How low can the lattice energy of rigid-ion CsLiO be, over all crystal structures?

Ions are modelled as classical hard spheres with central point charges: Cs⁺ of radius 1.7 Å, Li⁺ of radius 0.75 Å and O²⁻ of radius 1.4 Å. Two ions that don't overlap have the energy Z_i Z_j/r, with r in Å, so the unit is e²/(4πε₀ Å), about 14.4 eV. The radii only define a model, which needn't reproduce a real compound. Bound E₀, the infimum of the Ewald energy per formula unit over all periodic arrangements with the composition CsLiO, at any density and with any cell.

Bounds are rounded outwards (lower ones down, upper ones up), and the separate crystals' energies up. Gaps come from the printed bounds, as does the final percentage saved, which is rounded up.

Onsager spreads each charge over its ion's surface. By Newton's theorem no pair energy changes, and the total with the self-energies Z²/(2R) is a nonnegative field energy. So E₀ ≥ −(1/1.7 + 1/0.75 + 4/1.4)/2 ≈ −(0.5882 + 1.3333 + 2.8571)/2 ≥ −2.390. Shells of like sign may overlap, since that only lowers their repulsion. So the cations' shells can grow by δ if the anions' shrink by δ. The best δ solves 1/(1.7 + δ)² + 1/(0.75 + δ)² = 4/(1.4 − δ)², and δ = 0.01 gives E₀ ≥ −(1/1.71 + 1/0.76 + 4/1.39)/2 ≈ −(0.5848 + 1.3158 + 2.8777)/2 ≥ −2.390.

The contact distances are Cs–Cs 3.4, Cs–Li 2.45, Cs–O 3.1, Li–Li 1.5, Li–O 2.15, O–O 2.8, and the radius ratios are 1.21 and 0.54. Each structure type (or its antitype) below has its free parameters tuned within a range and is shrunk until ions touch. Only the nearest shells are listed.
type | O around Cs | O around Li | touching, to 0.5% | volume (Å³) | E, at most
PbFCl (c/a = 1.63) | 5 at 3.10, 1 at 3.32 | 4 at 2.15, 8 at 4.49 | Cs–Cs, Cs–O, Li–O | 49.8 | −1.982
half-Heusler | 4 at 3.10, 12 at 5.94 | 4 at 3.10, 12 at 5.94 | Cs–O | 91.7 | −1.625
The first is P4/nmm (origin choice 1) with a = 3.936 and c/a = 1.632, O at (0, 1/2, 0.135), Li at (0, 0, 0), Cs at (0, 1/2, 0.652). Separate crystals, (1/2) Cs₂O (fluorite type, −1.625 each) + (1/2) Li₂O (fluorite type, −2.343 each), give −1.984, which is lower.
The PbFCl type lies 0.408 above the better smearing bound. Overlapping shells account (from unrounded values) for under 0.1% (Cs–Cs), and field energy for the rest.

More generally, replace each pair energy by a smooth h_ij(r) that is no larger beyond contact. If the matrix of Fourier transforms ĥ_ij(k) is positive semidefinite, the sum of h over all pairs and self-pairs is a sum of squares over k, so E₀ ≥ −[h_CsCs(0) + h_LiLi(0) + h_OO(0)]/2. A semidefinite program takes h_ij as a Gaussian-smoothed pair energy plus a polynomial in r² times a Gaussian, and interval arithmetic verifies it. Its dual is the relaxed optimum, a set of neighbour shells (uncertified, and counted only above 0.02 neighbours) that no crystal need have. Gaps are relative to the best lattice energy found.
method | O touching Cs | O touching Li | h_CsCs(0), h_LiLi(0), h_OO(0) | lower bound | gap | seconds (per Gaussian width)
ionic radii | – | – | 0.5882, 1.3333, 2.8571 | −2.390 | 20% | –
shifted radii | – | – | 0.585, 1.316, 2.878 | −2.390 | 20% | –
degree 3 | 4.11 | 9.84 | 0.527, 1.134, 2.788 | −2.225 | 12% | 0.7
degree 7 | 3.62 | 7.63 | 0.521, 1.132, 2.667 | −2.160 | 8.9% | 1.0
degree 15 | 3.45 | 7.39 | 0.5195, 1.1373, 2.6502 | −2.154 | 8.6% | 2.0
degree 23 | 3.45 | 7.39 | 0.519, 1.138, 2.650 | −2.154 | 8.6% | 4.1
So −2.154 ≤ E₀ ≤ −1.984.

nearest shells | relaxed optimum | PbFCl type
Cs around Cs | 2.12 at 5.71, 9.81 at 8.13 | 4 at 3.40, 4 at 3.94
Li around Cs | 4.05 at 3.18, 7.84 at 4.51 | 4 at 2.98, 4 at 4.63
O around Cs | 3.45 at 3.10, 6.22 at 5.14 | 5 at 3.10, 1 at 3.32
Li around Li | 7.01 at 2.02, 15.5 at 3.32 | 4 at 2.78, 4 at 3.94
O around Li | 7.39 at 2.15, 15.3 at 3.94 | 4 at 2.15, 8 at 4.49
O around O | 12.5 at 3.43, 15.1 at 5.47 | 4 at 3.28, 4 at 3.94
Without the hard cores between like charges, the gap grows by less than a hundredth of itself.

So forming CsLiO from the separate crystals above can save at most 8.6% of their lattice energy.